The saturation field of the spin-3/2 XXZ chain with single-ion anisotropy and biquadratic exchange

Each site n ∈ ℤ has a spin Sₙ of length 3/2 (ħ = 1), and

H = H₀ − h Sᶻ_total, with H₀ = Σₙ [SˣₙSˣₙ₊₁ + SʸₙSʸₙ₊₁ + 0.25 SᶻₙSᶻₙ₊₁ − 0.25 (Sᶻₙ)² − 0.1 (Sₙ·Sₙ₊₁)²].

Bracket h_sat, the least h at which the polarized state is a ground state.

Bounds and percentage ranges are rounded outwards (lower ends down, upper ends up). Excesses come from the printed numbers.

The polarized state has ⟨H₀⟩ = 0.25 × 9/4 − 0.25 × 9/4 − 0.1 × 81/16 = −0.50625 per site. A magnon (one spin lowered by a step) of momentum k costs h + T(k), with T(k) = 0.2 + 2.55 cos k.

With u = cos k, h + T = h + 2.55u + 0.2. This is h + 2.75 at k = 0 and h − 2.35 at k = π. Over all k, the largest root in h occurs at k = π. Below it a magnon lowers the energy, so h_sat ≥ h₁ = 2.35, where h + T = 2.55(u + 1).

N magnons that change H₀ by E prove h_sat ≥ −E/N. A site named twice is lowered twice. On Bloch sums of the magnon pairs S₁S₁, S₁S₂, S₁S₃ and S₁S₄ with momentum 0, H₀ changes by [[−1.3, 2.1√3, 0, 0], [2.1√3, 0.1, 2.55, 0], [0, 2.55, 0.4, 2.55], [0, 0, 2.55, 0.4]], with lowest level at most −5.0105, so h_sat ≥ 2.5052, above h₁. Each row below limits the span from the first magnon to the last, in sites, which cramps the larger N.

N | greatest span | states | momentum | mean span | h_sat ≥ | above h₁?
2 | 48 | 49 | 0 | 1.2 | 2.5503 | yes
3 | 24 | 325 | π | 2.7 | 2.5924 | yes
4 | 12 | 454 | 0 | 4.7 | 2.5990 | yes
5 | 8 | 478 | π | 5.0 | 2.5872 | yes
6 | 6 | 392 | 0 | 4.6 | 2.4749 | yes

The four magnons favour S₁S₂S₃S₄ (3.6%), S₁S₂S₄S₅ (2.6%) and S₁S₁S₃S₄ (2.4%), with the rest spread over other configurations. A matrix-product state of bond dimension 16 has ⟨H₀⟩ ≤ −2.08194 and ⟨Sᶻ⟩ ≥ 0.90768 per site, which gives h_sat ≥ (−0.50625 + 2.08194)/(1.5 − 0.90768) ≥ 2.6602.

From above, H is the sum of the translates of

K = Sˣ₁Sˣ₂ + Sʸ₁Sʸ₂ + (1/4) Sᶻ₁Sᶻ₂ − (1/8) [(Sᶻ₁)² + (Sᶻ₂)²] − (1/10) (S₁·S₂)² − h[(1/2) (Sᶻ₁ + Sᶻ₂)],

whose polarized state lies below all its states with 1, 2, 3 and 4 magnons beyond h ≈ 2.350, 2.962, 2.721 and 1.481 respectively (no larger number needs more than the highest of these), so h_sat ≤ 2.962. Longer runs of sites, and added terms that cancel between translates, give these upper bounds:

cluster | equal shares | best terms added | excess over 2.6602 | time
S₁S₂ | 2.962 | 2.962 | 11% | 0.03 s
S₁S₂S₃ | 3.071 | 2.779 | 4.5% | 0.07 s
S₁…S₄ | 3.064 | 2.747 | 3.3% | 0.2 s

So 2.6602 ≤ h_sat ≤ 2.747, which exceeds h₁ by 13.2 to 16.9%. The lower bound comes from the matrix-product state, and the upper from the row S₁…S₄, by separate certificates that are not printed.

With coupling g on (Sₙ·Sₙ₊₁)², and 2, 3 and 4 magnons kept within spans of only 32, 16 and 10 sites, which can understate or hide their binding:

g | h₁ | reached at | from 2 to 4 magnons | best upper bound on S₁…S₄
−0.05 | 2.8 | k = π | no clear gain | 2.8196
−0.15 | 1.9 | k = π | 2.5887 (N = 3) | 2.8027
−0.2 | 1.45 | k = π | 2.6726 (N = 3) | 2.8841
−0.3 | 0.55 | k = π | 2.9449 (N = 3) | 3.1143